Density-matrix bounds for ClBS as S–B–Cl bends, (6e, 5o)

The model geometry is linear, with these bond lengths in Å: B–S 1.61; B–Cl 1.69. From there the angle S–B–Cl is set to θ = 90°, 105°, 120°, 135°, 150°, 165° and 180°. At each point H is the Coulomb Hamiltonian of 6 electrons in the 5 natural orbitals of a ¹A′ CASSCF/cc-pVDZ solution, with 16 inner orbitals (13 a′, 3 a″) kept full. This finite model is defined by its integrals in double precision, and its lower bounds say nothing about the continuum.

Orbitals at 165° (Cs labels; main atomic weights):
1 (a′): on S; S 3p 60%, S 3s 30%
2 (a″): π(B–S); S 3p 74%, B 2p 24%
3 (a′): in-plane π(B–S); S 3p 70%, B 2p 21%
4 (a′): in-plane π*(B–S); B 2p 54%, S 3p 26%, non-valence 10%
5 (a″): π*(B–S); B 2p 59%, S 3p 23%, non-valence 13%

E(θ) is H's lowest singlet eigenvalue, in millihartree (mEh) from −881.781 hartree. The correlation energy will mean its depth below the restricted Hartree–Fock solution of H that is reached from Φ, the closed-shell determinant of these orbitals with most weight in that state. How do the lower bounds hold up along this path, and do MP2 or coupled cluster fall below them?

Energy bounds are rounded outwards (lower ones down, upper ones up), and MP2, CCSD and CCSD(T) energies towards E. The bounds' gaps, and the percentages that follow, come from the printed numbers.

⟨H⟩ is linear in the one- and two-electron density matrices (the moments), so its minimum under conditions that every state obeys is a lower bound, here certified in interval arithmetic. The minimizing moments are called the optimum. With annihilators a, occupations n = a†a and their total N, ⟨B†B⟩ ≥ 0 for any linear combination B of monomials aa (D), a†a† (Q) or a†a (G). For aaa (T1) or a†aa (T2), the three-electron terms cancel in ⟨B†B + BB†⟩ ≥ 0. The moments are spin-invariant, and obey the sum rules ⟨X(N − 6)⟩ = ⟨XS_z⟩ = 0 for X = 1 or a†a.

Full CI gives the trial state Ψ (¹A′), which is numerically exact, so the gaps below are the lower bounds' own slack.
θ | natural occupations | weight of Φ | correlation energy | E ≤
90° | 1.99 1.97 1.59 0.41 0.04 | 0.78 | 87.3 | 126.449
105° | 2.00 1.96 1.83 0.17 0.05 | 0.89 | 67.3 | 60.122
120° | 2.00 1.96 1.91 0.09 0.05 | 0.93 | 56.5 | 13.060
135° | 1.99 1.96 1.93 0.07 0.05 | 0.94 | 51.1 | −17.078
150° | 1.99 1.96 1.95 0.05 0.04 | 0.95 | 47.6 | −35.399
165° | 1.99 1.96 1.96 0.05 0.04 | 0.96 | 45.0 | −44.952
180° | 1.99 1.96 1.96 0.04 0.04 | 0.96 | 43.6 | −47.556

Lower bounds, with each gap as a share of the correlation energy:
θ | DQ | DQG | DQG+T1 | DQG+T1+T2
90° | 9.7 (134%) | 122.36 (4.7%) | 124.780 (1.9%) | 126.305 (0.16%)
105° | −67.9 (190%) | 56.51 (5.4%) | 58.175 (2.9%) | 59.907 (0.32%)
120° | −106.5 (212%) | 10.49 (4.5%) | 11.517 (2.7%) | 12.831 (0.41%)
135° | −128.0 (217%) | −19.076 (3.9%) | −18.340 (2.5%) | −17.301 (0.44%)
150° | −138.9 (217%) | −37.080 (3.5%) | −36.461 (2.2%) | −35.609 (0.44%)
165° | −142.0 (216%) | −46.421 (3.3%) | −45.869 (2.0%) | −45.157 (0.46%)
180° | −139.3 (210%) | −48.686 (2.6%) | −48.388 (1.9%) | −47.778 (0.51%)
mean seconds | 0.01 | 0.02 | 0.04 | 0.1

Next is the DQG optimum, uncertified. An eigenvalue is the least value of a condition's mean square over B with coefficients of norm 1 (– if above −10⁻⁵).
θ | DQG gap | largest difference from Ψ's occupations | T1 eigenvalue | T2 eigenvalue | gap closed by T1
90° | 4.089 | 0.012 | −0.0079 | −0.012 | 59%
105° | 3.612 | 0.015 | −0.0067 | −0.012 | 46%
120° | 2.57 | 0.011 | −0.0046 | −0.0072 | 40%
135° | 1.998 | 0.0075 | −0.0041 | −0.0066 | 37%
150° | 1.681 | 0.0051 | −0.0037 | −0.0060 | 37%
165° | 1.469 | 0.0038 | −0.0031 | −0.0054 | 38%
180° | 1.130 | 0.0033 | −0.0011 | −0.0021 | 26%

At 90°, where the DQG gap is largest in mEh, Ψ has the leading weights |22200⟩ 0.780, |22020⟩ 0.195, |21111⟩ 0.011 (digits are occupations of that point's natural orbitals, in order). The DQG optimum violates T2, for example on orbitals 3, 4 [mixed] and 5 [π*(B–S, B–Cl)]. Take B₁ = a†₅↑a₄↑a₃↑ and B₂ = a†₅↓a₄↑a₃↓ (braces are anticommutators).
rounded mean of | Ψ | DQG
{B₁†, B₁} = n₃↑n₄↑(1−n₅↑) + (1−n₃↑)(1−n₄↑)n₅↑ = n₅↑ + n₃↑n₄↑ − n₃↑n₅↑ − n₄↑n₅↑ | 0.0057 | 0.0023
{B₂†, B₂} = n₃↓n₄↑(1−n₅↓) + (1−n₃↓)(1−n₄↑)n₅↓ | 0.0019 | −0.0006
{B₁†, B₂} = −[n₄↑ + (1−n₄↑)]a†₃↑a†₅↓a₅↑a₃↓ = −a†₃↑a†₅↓a₅↑a₃↓ | −0.0012 | −0.0033
The last column's −0.0006 for B₂ is already impossible, and the cross term makes it worse. For B = B₁ + B₂, ⟨B†B + BB†⟩ = 0.0023 − 0.0006 − 2×0.0033 = −0.0049, against 0.0052 in Ψ. Alone, this 2×2 block gives E ≥ 122.67, closing 7.6% of the gap.

That optimum also violates T1, for example on orbitals 3, 4 [mixed] and 5 [π*(B–S, B–Cl)]. Take B₁ = a₅↓a₄↑a₃↑ and B₂ = a₅↑a₄↑a₃↓.
rounded mean of | Ψ | DQG
{B₁†, B₁} = n₃↑n₄↑n₅↓ + (1−n₃↑)(1−n₄↑)(1−n₅↓) = 1 − n₃↑ − n₄↑ − n₅↓ + n₃↑n₄↑ + n₃↑n₅↓ + n₄↑n₅↓ | 0.0043 | 0.0023
{B₂†, B₂} = n₃↓n₄↑n₅↑ + (1−n₃↓)(1−n₄↑)(1−n₅↑) | 0.0005 | −0.0006
{B₁†, B₂} = [n₄↑ + (1−n₄↑)]a†₃↑a†₅↓a₅↑a₃↓ = a†₃↑a†₅↓a₅↑a₃↓ | 0.0012 | 0.0033
The last column's −0.0006 for B₂ is already impossible, and the cross term makes it worse. For B = B₁ − B₂, ⟨B†B + BB†⟩ = 0.0023 − 0.0006 − 2×0.0033 = −0.0049, against 0.0024 in Ψ. Alone, this 2×2 block gives E ≥ 122.61, closing 6.1% of the gap.

At 165°, Ψ has the leading weights |22200⟩ 0.956, |21111⟩ 0.016, |22020⟩ 0.012. The DQG optimum violates T2, for example on orbitals 2 [π(B–S)], 3 [in-plane π(B–S)], 4 [in-plane π*(B–S)] and 5 [π*(B–S)]. Take B₁ = a†₂↓a₅↑a₃↑ and B₂ = a†₅↓a₅↑a₄↑.
rounded mean of | Ψ | DQG
{B₁†, B₁} = (1−n₂↓)n₃↑n₅↑ + n₂↓(1−n₃↑)(1−n₅↑) = n₂↓ − n₂↓n₃↑ − n₂↓n₅↑ + n₃↑n₅↑ | 0.0228 | 0.0232
{B₂†, B₂} = n₄↑n₅↑(1−n₅↓) + (1−n₄↑)(1−n₅↑)n₅↓ | 0.0053 | 0.0050
{B₁†, B₂} = [n₅↑ + (1−n₅↑)]a†₃↑a†₅↓a₄↑a₂↓ = a†₃↑a†₅↓a₄↑a₂↓ | −0.0109 | −0.0122
In the last column the cross term's size exceeds the Cauchy–Schwarz limit √(0.0232×0.0050) = 0.0108. For B = B₁ + 2B₂, ⟨B†B + BB†⟩ = 0.0232 + 4×0.0050 − 4×0.0122 = −0.0056, against 0.0004 in Ψ. Alone, this 2×2 block gives E ≥ −46.334, closing 5.9% of the gap.

That optimum also violates T1, for example on orbitals 1 [on S], 3 [in-plane π(B–S)] and 4 [in-plane π*(B–S)]. Take B₁ = a₄↑a₁↓a₁↑ and B₂ = a₄↑a₃↓a₃↑.
rounded mean of | Ψ | DQG
{B₁†, B₁} = n₁↑n₁↓n₄↑ + (1−n₁↑)(1−n₁↓)(1−n₄↑) = 1 − n₁↑ − n₁↓ − n₄↑ + n₁↑n₁↓ + n₁↑n₄↑ + n₁↓n₄↑ | 0.0228 | 0.0231
{B₂†, B₂} = n₃↑n₃↓n₄↑ + (1−n₃↑)(1−n₃↓)(1−n₄↑) | 0.0026 | 0.0010
{B₁†, B₂} = [n₄↑ + (1−n₄↑)]a†₁↑a†₁↓a₃↓a₃↑ = a†₁↑a†₁↓a₃↓a₃↑ | 0.0057 | 0.0063
In the last column the cross term's size exceeds the Cauchy–Schwarz limit √(0.0231×0.0010) = 0.0048. For B = B₁ − 3B₂, ⟨B†B + BB†⟩ = 0.0231 + 9×0.0010 − 6×0.0063 = −0.0057, against 0.0120 in Ψ. Alone, this 2×2 block gives E ≥ −46.417, closing 0.3% of the gap.

At 180°, Ψ has the leading weights |22200⟩ 0.957, |21111⟩ 0.016, |20220⟩ 0.010. The DQG optimum violates T2, for example on orbitals 2, 3 [π(B–S)] and 5 [π*(B–S)]. Take B₁ = a†₂↓a₅↓a₃↑ and B₂ = a†₂↑a₅↑a₃↑.
rounded mean of | Ψ | DQG
{B₁†, B₁} = (1−n₂↓)n₃↑n₅↓ + n₂↓(1−n₃↑)(1−n₅↓) = n₂↓ − n₂↓n₃↑ − n₂↓n₅↓ + n₃↑n₅↓ | 0.0056 | 0.0042
{B₂†, B₂} = (1−n₂↑)n₃↑n₅↑ + n₂↑(1−n₃↑)(1−n₅↑) | 0.0011 | 0.0007
{B₁†, B₂} = −[n₃↑ + (1−n₃↑)]a†₂↑a†₅↓a₅↑a₂↓ = −a†₂↑a†₅↓a₅↑a₂↓ | −0.0020 | −0.0028
In the last column the cross term's size exceeds the Cauchy–Schwarz limit √(0.0042×0.0007) = 0.0017. For B = B₁ + 2B₂, ⟨B†B + BB†⟩ = 0.0042 + 4×0.0007 − 4×0.0028 = −0.0042, against 0.0020 in Ψ. Alone, this 2×2 block, the better of two tried, gives E ≥ −48.657, closing 2.6% of the gap.

MP2, CCSD (iterated from the CISD amplitudes) and CCSD(T) are floating-point values for the same H, on the restricted Hartree–Fock solution that Φ relaxes to.
θ | HOMO–LUMO gap (hartree) | MP2 | CCSD | CCSD(T)
90° | 0.31 | 162.7 | 127.05 | 126.68
105° | 0.40 | 79.6 | 61.71 | 60.49
120° | 0.48 | 27.0 | 14.51 | 13.43
135° | 0.54 | −5.3 | −15.97 | −16.78
150° | 0.59 | −24.8 | −34.53 | −35.15
165° | 0.62 | −34.9 | −44.23 | −44.74
180° | 0.62 | −37.7 | −46.89 | −47.360
All the values shown lie above the upper bounds, and so above E.

One point's lower bound and another's upper bound enclose E(90°) − E(180°), which the trial energies put at 174.005.
conditions | at least | at most | width over that
DQG | 122.36 − (−47.556) = 169.916 | 126.449 − (−48.686) = 175.135 | 3.0%
DQG+T1 | 124.780 − (−47.556) = 172.336 | 126.449 − (−48.388) = 174.837 | 1.4%
DQG+T1+T2 | 126.305 − (−47.556) = 173.861 | 126.449 − (−47.778) = 174.227 | 0.21%
DQG proves that 180° is the lowest of these points in this orbital space, whereas DQ cannot rule out 105°, 120°, 135°, 150° or 165°.